Density-matrix bounds for methyl azide (CH₃NNN) as the C–N1 bond stretches, (8e, 8o)

The model geometry is Cs, with these bond lengths in Å: C–N1 1.43; N1–N2 1.22; N2–N3 1.13; C–H1, C–H2 1.10; C–H3 1.09. Angles: N1–N2–N3 180°, N2–N1–C 122°, H3–C–N1 108°, H1–C–N1 112°. Dihedrals: H1–C–N1–N2 −61°, N2–N1–C–H3 180°. From there C–N1 is set to r = 1.2, 1.43, 1.7, 2.1, 2.4, 2.9 and 3.6 Å, the pieces moving rigidly. At each point H is the Coulomb Hamiltonian of 8 electrons in the 8 natural orbitals of a ¹A′ CASSCF/cc-pVDZ solution, with 11 inner orbitals (9 a′, 2 a″) kept full. This finite model is defined by its integrals in double precision, and its lower bounds say nothing about the continuum.

Orbitals at 1.43 Å (Cs labels; main atomic weights):
1 (a′): σ(C–N1); N1 2p 45%, C 2p 31%
2 (a′): σ(N2–N3); N3 2p 50%, N2 2p 30%
3 (a″): π(N2–N3); N3 2p 61%, N2 2p 28%
4 (a′): π(N2–N3); N3 2p 50%, N2 2p 42%
5 (a′): π*(N2–N3); N3 2p 49%, N2 2p 41%
6 (a″): π*(N–N); N2 2p 41%, N3 2p 38%
7 (a′): σ*(N2–N3); N3 2p 33%, N2 2s 31%, N3 2s 15%
8 (a′): σ*(C–N1); C 2p 37%, N1 2p 24%, N1 2s 15%

E(r) is H's lowest singlet eigenvalue, in millihartree (mEh) from −202.877 hartree. The correlation energy will mean its depth below the restricted Hartree–Fock solution of H that is reached from Φ, the closed-shell determinant of these orbitals with most weight in that state. How do the lower bounds hold up along this path, and do MP2 or coupled cluster fall below them?

Energy bounds are rounded outwards (lower ones down, upper ones up), and MP2, CCSD and CCSD(T) energies towards E. The bounds' gaps, and the percentages that follow, come from the printed numbers.

⟨H⟩ is linear in the one- and two-electron density matrices (the moments), so its minimum under conditions that every state obeys is a lower bound, here certified in interval arithmetic. The minimizing moments are called the optimum. With annihilators a, occupations n = a†a and their total N, ⟨B†B⟩ ≥ 0 for any linear combination B of monomials aa (D), a†a† (Q) or a†a (G). For aaa (T1) or a†aa (T2), the three-electron terms cancel in ⟨B†B + BB†⟩ ≥ 0. The moments are spin-invariant, and obey the sum rules ⟨X(N − 8)⟩ = ⟨XS_z⟩ = 0 for X = 1 or a†a.

Full CI gives the trial state Ψ (¹A′), which is numerically exact, so the gaps below are the lower bounds' own slack.
r | natural occupations | weight of Φ | correlation energy | E ≤
1.2 Å | 1.99 1.98 1.94 1.94 0.06 0.06 0.02 0.01 | 0.93 | 142 | −76.097
1.43 Å | 1.98 1.98 1.94 1.94 0.06 0.06 0.02 0.02 | 0.93 | 148 | −149.253
1.7 Å | 1.98 1.96 1.94 1.93 0.06 0.06 0.04 0.02 | 0.91 | 156 | −131.659
2.1 Å | 1.98 1.95 1.94 1.83 0.16 0.06 0.06 0.02 | 0.86 | 178 | −79.482
2.4 Å | 1.98 1.94 1.94 1.64 0.36 0.06 0.06 0.02 | 0.76 | 207 | −57.269
2.9 Å | 1.98 1.94 1.94 1.32 0.68 0.06 0.06 0.02 | 0.61 | 258 | −45.646
3.6 Å | 1.98 1.94 1.94 1.11 0.89 0.06 0.06 0.02 | 0.51 | 306 | −43.062

Lower bounds, with each gap as a share of the correlation energy:
r | DQ | DQG | DQG+T1 | DQG+T1+T2
1.2 Å | −762 (483%) | −82.24 (4.3%) | −79.93 (2.7%) | −76.911 (0.57%)
1.43 Å | −917 (519%) | −156.61 (5.0%) | −153.43 (2.8%) | −150.087 (0.56%)
1.7 Å | −1008 (562%) | −141.36 (6.2%) | −136.45 (3.1%) | −132.541 (0.57%)
2.1 Å | −1139 (595%) | −93.56 (7.9%) | −85.40 (3.3%) | −80.532 (0.59%)
2.4 Å | −1169 (537%) | −73.49 (7.8%) | −63.74 (3.1%) | −58.470 (0.58%)
2.9 Å | −1179 (439%) | −62.77 (6.6%) | −52.42 (2.6%) | −46.978 (0.52%)
3.6 Å | −1182 (372%) | −60.25 (5.6%) | −49.75 (2.2%) | −44.424 (0.45%)
mean seconds | 0.3 | 0.4 | 1 | 6.6

Next is the DQG optimum, uncertified. An eigenvalue is the least value of a condition's mean square over B with coefficients of norm 1 (– if above −10⁻⁵).
r | DQG gap | largest difference from Ψ's occupations | T1 eigenvalue | T2 eigenvalue | gap closed by T1
1.2 Å | 6.143 | 0.0064 | −0.0035 | −0.0053 | 38%
1.43 Å | 7.357 | 0.0071 | −0.0046 | −0.0073 | 43%
1.7 Å | 9.701 | 0.010 | −0.0068 | −0.012 | 51%
2.1 Å | 14.078 | 0.016 | −0.012 | −0.017 | 58%
2.4 Å | 16.221 | 0.016 | −0.015 | −0.019 | 60%
2.9 Å | 17.124 | 0.017 | −0.015 | −0.021 | 60%
3.6 Å | 17.188 | 0.018 | −0.015 | −0.022 | 61%

At 1.43 Å, Ψ has the leading weights |22220000⟩ 0.926, |22111100⟩ 0.018, |22202000⟩ 0.016 (digits are occupations of that point's natural orbitals, in order). The DQG optimum violates T1, for example on orbitals 1 [σ(C–N1)], 4 [π(N2–N3)], 5 [π*(N2–N3)] and 8 [σ*(C–N1)]. Take B₁ = a₄↓a₄↑a₁↑, B₂ = a₅↓a₅↑a₁↑ and B₃ = a₈↓a₈↑a₁↑ (braces are anticommutators).
rounded mean of | Ψ | DQG
{B₁†, B₁} = n₁↑n₄↑n₄↓ + (1−n₁↑)(1−n₄↑)(1−n₄↓) = 1 − n₁↑ − n₄↑ − n₄↓ + n₁↑n₄↑ + n₁↑n₄↓ + n₄↑n₄↓ | 0.9486 | 0.9489
{B₂†, B₂} = n₁↑n₅↑n₅↓ + (1−n₁↑)(1−n₅↑)(1−n₅↓) | 0.0249 | 0.0198
{B₃†, B₃} = n₁↑n₈↑n₈↓ + (1−n₁↑)(1−n₈↑)(1−n₈↓) | 0.0007 | 0.0000
{B₁†, B₂} = [n₁↑ + (1−n₁↑)]a†₄↑a†₄↓a₅↓a₅↑ = a†₄↑a†₄↓a₅↓a₅↑ | −0.1276 | −0.1329
{B₁†, B₃} = [n₁↑ + (1−n₁↑)]a†₄↑a†₄↓a₈↓a₈↑ = a†₄↑a†₄↓a₈↓a₈↑ | −0.0047 | −0.0016
{B₂†, B₃} = [n₁↑ + (1−n₁↑)]a†₅↑a†₅↓a₈↓a₈↑ = a†₅↑a†₅↓a₈↓a₈↑ | 0.0011 | 0.0026
For B = B₁ + 6B₂ − 8B₃, the last column gives ⟨B†B + BB†⟩ = 0.9489 + 36×0.0198 + 64×0.0000 − 12×0.1329 + 16×0.0016 − 96×0.0026 = −0.1571, against 0.3282 in Ψ. Alone, this 3×3 block gives E ≥ −156.52, closing 1.2% of the gap.

That optimum also violates T2, for example on orbitals 1 [σ(C–N1)], 7 [σ*(N2–N3)] and 8 [σ*(C–N1)]. Take B₁ = a†₇↓a₈↓a₁↑ and B₂ = a†₇↑a₈↑a₁↑.
rounded mean of | Ψ | DQG
{B₁†, B₁} = n₁↑(1−n₇↓)n₈↓ + (1−n₁↑)n₇↓(1−n₈↓) = n₇↓ − n₁↑n₇↓ + n₁↑n₈↓ − n₇↓n₈↓ | 0.0013 | 0.0000
{B₂†, B₂} = n₁↑(1−n₇↑)n₈↑ + (1−n₁↑)n₇↑(1−n₈↑) | 0.0011 | 0.0000
{B₁†, B₂} = −[n₁↑ + (1−n₁↑)]a†₇↑a†₈↓a₈↑a₇↓ = −a†₇↑a†₈↓a₈↑a₇↓ | 0.0004 | −0.0009
In the last column B₁ has a mean square of about zero, which by Cauchy–Schwarz leaves no room for such a cross term. For B = B₁ + B₂, ⟨B†B + BB†⟩ = 0.0000 + 0.0000 − 2×0.0009 = −0.0018, against 0.0032 in Ψ. Alone, this 2×2 block gives E ≥ −156.59, closing 0.3% of the gap.

At 3.6 Å, where the DQG gap is largest in mEh, Ψ has the leading weights |22220000⟩ 0.512, |22202000⟩ 0.408, |22111100⟩ 0.019. The DQG optimum violates T2, for example on orbitals 3 [π(N–N)] and 6, 7 [π*(N–N)]. Take B₁ = a†₇↑a₆↑a₃↑ and B₂ = a†₇↓a₆↑a₃↓.
rounded mean of | Ψ | DQG
{B₁†, B₁} = n₃↑n₆↑(1−n₇↑) + (1−n₃↑)(1−n₆↑)n₇↑ = n₇↑ + n₃↑n₆↑ − n₃↑n₇↑ − n₆↑n₇↑ | 0.011 | 0.002
{B₂†, B₂} = n₃↓n₆↑(1−n₇↓) + (1−n₃↓)(1−n₆↑)n₇↓ | 0.011 | 0.002
{B₁†, B₂} = −[n₆↑ + (1−n₆↑)]a†₃↑a†₇↓a₇↑a₃↓ = −a†₃↑a†₇↓a₇↑a₃↓ | −0.002 | −0.008
In the last column the cross term's size exceeds the Cauchy–Schwarz limit √(0.002×0.002) = 0.002. For B = B₁ + B₂, ⟨B†B + BB†⟩ = 0.002 + 0.002 − 2×0.008 = −0.012, against 0.018 in Ψ. Alone, this 2×2 block gives E ≥ −60.11, closing 0.8% of the gap.

That optimum also violates T1, for example on orbitals 2 [mixed], 3 [π(N–N)] and 6 [π*(N–N)]. Take B₁ = a₆↑a₃↑a₂↓ and B₂ = a₆↓a₃↑a₂↑.
rounded mean of | Ψ | DQG
{B₁†, B₁} = n₂↓n₃↑n₆↑ + (1−n₂↓)(1−n₃↑)(1−n₆↑) = 1 − n₂↓ − n₃↑ − n₆↑ + n₂↓n₃↑ + n₂↓n₆↑ + n₃↑n₆↑ | 0.011 | 0.003
{B₂†, B₂} = n₂↑n₃↑n₆↓ + (1−n₂↑)(1−n₃↑)(1−n₆↓) | 0.010 | 0.002
{B₁†, B₂} = [n₃↑ + (1−n₃↑)]a†₂↓a†₆↑a₆↓a₂↑ = a†₂↓a†₆↑a₆↓a₂↑ | 0.002 | 0.009
In the last column the cross term's size exceeds the Cauchy–Schwarz limit √(0.003×0.002) = 0.002. For B = B₁ − B₂, ⟨B†B + BB†⟩ = 0.003 + 0.002 − 2×0.009 = −0.013, against 0.017 in Ψ. Alone, this 2×2 block gives E ≥ −60.13, closing 0.7% of the gap.

MP2, CCSD (iterated from the CISD amplitudes) and CCSD(T) are floating-point values for the same H, on the restricted Hartree–Fock solution that Φ relaxes to. A value below a lower bound is marked with the first rung that shows it. Unmarked values lie above E.
r | HOMO–LUMO gap (hartree) | MP2 | CCSD | CCSD(T)
1.2 Å | 0.82 | −72.7 | −74.29 | −74.54
1.43 Å | 0.80 | −143.7 | −147.34 | −147.69
1.7 Å | 0.74 | −122.0 | −129.5 | −130.08
2.1 Å | 0.49 | −56.5 | −76.4 | −78.04
2.4 Å | 0.35 | −16.1 | −52.8 | −56.65
2.9 Å | 0.24 | 20.6 | −39.2 | −48.8 < DQG+T1+T2
3.6 Å | 0.17 | 24.8 | −35.3 | −52.3 < DQG+T1
CCSD(T) is below this H's exact energy at 2.9 Å and 3.6 Å, at 3.6 Å by at least −44.424 − (−52.3) = 7.876 mEh (2.6% of the correlation energy).

One point's lower bound and another's upper bound enclose E(3.6 Å) − E(1.43 Å), which the trial energies put at 106.191.
conditions | at least | at most | width over that
DQG | −60.25 − (−149.253) = 89.003 | −43.062 − (−156.61) = 113.548 | 23%
DQG+T1 | −49.75 − (−149.253) = 99.503 | −43.062 − (−153.43) = 110.368 | 10%
DQG+T1+T2 | −44.424 − (−149.253) = 104.829 | −43.062 − (−150.087) = 107.025 | 2.1%
DQG proves that 1.43 Å is the lowest of these points in this orbital space, whereas DQ cannot rule out 1.2 Å, 1.7 Å, 2.1 Å, 2.4 Å, 2.9 Å or 3.6 Å.